Electrons at fillings 1/4, 2/5 and 2/3 of the lowest Landau level, near a weaker dielectric

Spin-polarized electrons on the infinite plane are confined to the lowest Landau level, with ν particles per flux quantum. Lengths are in magnetic lengths ℓ, and energies in e²/ℓ. A half-space with 0.25 times the host's permittivity begins at distance 1, which gives each unit charge an image 0.6. The pair potential is v(r) = 1/r + 0.6/√(r² + 4), with transform v̂(k) = 2π(1 + 0.6 exp(−2k))/k. We bound ε, the least interaction energy per particle less the uniform mean field, in this projected model.

Bounds are rounded outwards: lower ones and their terms down, and upper ones (the trial states' energies) up. Gaps and percentages come from the printed numbers.

The guiding centres Rⱼ have a structure factor s = ⟨|Σⱼ exp(ik·Rⱼ)|²⟩/N ≥ 0, averaged over angles and without the mean density's peak. Write x = k² and [f] = ∫s f exp(−x/2) dx. A particle has on average aₘ = 2ν − 2(−1)ᵐ + [Lₘ] ≥ 0 partners of relative angular momentum m, with Laguerre's Lₘ(x). The statistics make aₘ = 0 for even m. Pairs of holes can't be negative in number either, so aₘ ≥ 8 − 4/ν for odd m. With U = v̂/(4π), ε = ε₀ + [U]/2, where ε₀ = −½∫U exp(−x/2) dx = −0.75307, rounded down. Since s ≥ 0, any W ≤ U has [W] ≤ [U]. A certificate is a W whose moment the constraints bound from below. Interval arithmetic proves each inequality for all x > 0.

Those are the pair constraints. For three-fermion operators O, ⟨O†O + OO†⟩ ≥ 0 gives matrix conditions on the same unknowns. T2 is for a pair with odd m and a hole with angular momentum j about it, up to some m + j. Its diagonal is aₘ/4 + [ψ] ≥ 1, where ψ = 2(i!/(i + l)!) xˡ Lᵢ⁽ˡ⁾(x)² exp(−x/2), i = min(m, j) and l = |m − j|. T1 is for three particles, up to some total angular momentum, and starts with 3a₁ + a₃ ≥ 16 − 16/(3ν).

ν = 1/4. Use T2 for m = 1 and j = 2, with ψ = x(2 − x)² exp(−x/2).
W = 0.492L₀ + 0.1055L₁ + 0.021L₂ + 0.003L₃ + 0.018ψ = 0.6215 − 0.1565x + 0.03x²/2 − 0.003x³/6 + 0.018ψ ≤ U

x | 0.5 | 1 | 2 | 4 | 7.2 | 11.8 | 15
U | 0.8103 | 0.5406 | 0.3661 | 0.2527 | 0.1869 | 0.1456 | 0.1291
W | 0.5627 | 0.4904 | 0.3645 | 0.2425 | 0.1814 | 0.0978 | −0.0133

So [W] = 0.827 − 1.243ν + 0.101a₁ + 0.003a₃ + 0.018(a₁/4 + [ψ] − 1), and ε ≥ −0.75307 + 0.25812 = −0.49495.

ν = 2/5.
W = 0.4673L₀ + 0.0842L₁ + 0.0215L₂ + 0.0056L₃ = 0.5786 − 0.144x + 0.0383x²/2 − 0.0056x³/6 ≤ U

x | 0.5 | 1 | 2 | 2.8 | 4 | 7.2 | 10 | 15
U | 0.8103 | 0.5406 | 0.3661 | 0.3051 | 0.2527 | 0.1869 | 0.1583 | 0.1291
W | 0.5113 | 0.4528 | 0.3597 | 0.3050 | 0.2493 | 0.1862 | 0.1203 | −0.4227

So [W] ≥ 0.3500 + 0.0674a₁ + 0.0056(3a₁ + a₃ − 8/3), and ε ≥ −0.7531 + 0.1750 = −0.5781.

ν = 2/3. Use T2 for m = 1 and j = 2, with ψ = x(2 − x)² exp(−x/2). The optimum with pair constraints alone violates it, with a₁/4 + [ψ] = 0.926.
W = 0.4757L₀ + 0.093025L₁ + 0.0175L₂ + 0.002L₃ + 0.0145ψ = 0.588225 − 0.134025x + 0.0235x²/2 − 0.002x³/6 + 0.0145ψ ≤ U

x | 0.5 | 1 | 2.4 | 4 | 6.1 | 10 | 13.4
U | 0.8103 | 0.5406 | 0.3315 | 0.2527 | 0.2033 | 0.1583 | 0.1366
W | 0.5368 | 0.4744 | 0.3313 | 0.2502 | 0.2026 | 0.1522 | 0.1312

So [W] = 0.20935 + 0.0852(a₁ − 2) + 0.0006(a₃ − 2) + 0.0145(a₁/4 + [ψ] − 1) + 0.0014(3a₁ + a₃ − 8), and ε ≥ −0.75307 + 0.10467 = −0.64840.

Upper bounds come from Hartree–Fock states. Uniform occupation gives νε₀, and each density wave adds its direct energy less its exchange.

State | ν = 1/4 | ν = 2/5 | ν = 2/3
uniform occupation | −0.1882 | −0.301 | −0.5020
stripes | −0.4148 (period 4.8) | −0.498 (period 4.3) | −0.6089 (period 4.4)
triangular Wigner crystal | −0.4611 | −0.525 | −0.6268 (of holes)
triangular crystal of 2-particle bubbles | −0.3894 | −0.501 | −0.6060 (of holes)

Optimized lower bounds follow, first from the pair constraints up to a given m, and last with one group of them left out.

Constraints | ν = 1/4 | ν = 2/5 | ν = 2/3 | Time
s ≥ 0 alone | −0.7531 | −0.754 | −0.7531 | –
m ≤ 1 | −0.5182 | −0.587 | −0.6551 | 0.04 s
m ≤ 3 | −0.4943 | −0.582 | −0.6494 | 0.06 s
m ≤ 5 | −0.4908 | −0.580 | −0.6494 | 0.06 s
m ≤ 7 | −0.4908 | −0.580 | −0.6494 | 0.07 s
m ≤ 11 | −0.4905 | −0.579 | −0.6489 | 0.1 s
m ≤ 15 | −0.4901 | −0.579 | −0.6486 | 0.2 s
m ≤ 19 | −0.4901 | −0.579 | −0.6486 | 0.2 s
pairs and T1 to 15 | −0.4901 | −0.577 | −0.6486 | 0.2 s
pairs and T2 to 4 | −0.4901 | −0.579 | −0.6479 | 0.2 s
pairs and T2 to 10 | −0.4885 | −0.569 | −0.6450 | 0.6 s
pairs and T1 to 15 and T2 to 16 | −0.4848 | −0.568 | −0.6438 | 1.2 s
m ≤ 19 without the statistics' zeros | −0.4905 | −0.582 | −0.6492 | –
m ≤ 19 without aₘ ≥ 0 | −0.5569 | −0.597 | −0.6486 | –
m ≤ 19 without hole pairs | – | – | −0.6659 | –

With gaps relative to the best trial state's gain over uniform occupation:
At ν = 1/4, −0.4848 ≤ ε ≤ −0.4611 (8.7%); T1 and T2 close 18% of the gap that pairs leave.
At ν = 2/5, −0.568 ≤ ε ≤ −0.525 (19%); T1 and T2 close 20% of the gap that pairs leave.
At ν = 2/3, −0.6438 ≤ ε ≤ −0.6268 (14%); T1 and T2 close 22% of the gap that pairs leave.

The first amplitudes at the relaxations' optima are uncertified, and 0 means under 0.0005.

m | 1 | 3 | 5 | 7
pseudopotential Vₘ | 0.629 | 0.419 | 0.337 | 0.289
ν = 1/4: aₘ with pair constraints | 0 | 0 | 0.60 | 5.27
with T1 and T2 | 0 | 0 | 2.36 | 0.90
in the best trial state | 0.06 | 0.54 | 1.42 | 1.78
ν = 2/5: aₘ with pair constraints | 0 | 2.04 | 4.31 | 0.17
with T1 and T2 | 0.06 | 2.96 | 1.79 | 0.78
in the best trial state | 0.58 | 2.01 | 2.12 | 1.28
ν = 2/3: aₘ with pair constraints | 2.00 | 2.19 | 4.47 | 2.45
with T1 and T2 | 2.00 | 2.76 | 3.12 | 2.56
in the best trial state | 2.14 | 2.70 | 3.04 | 2.76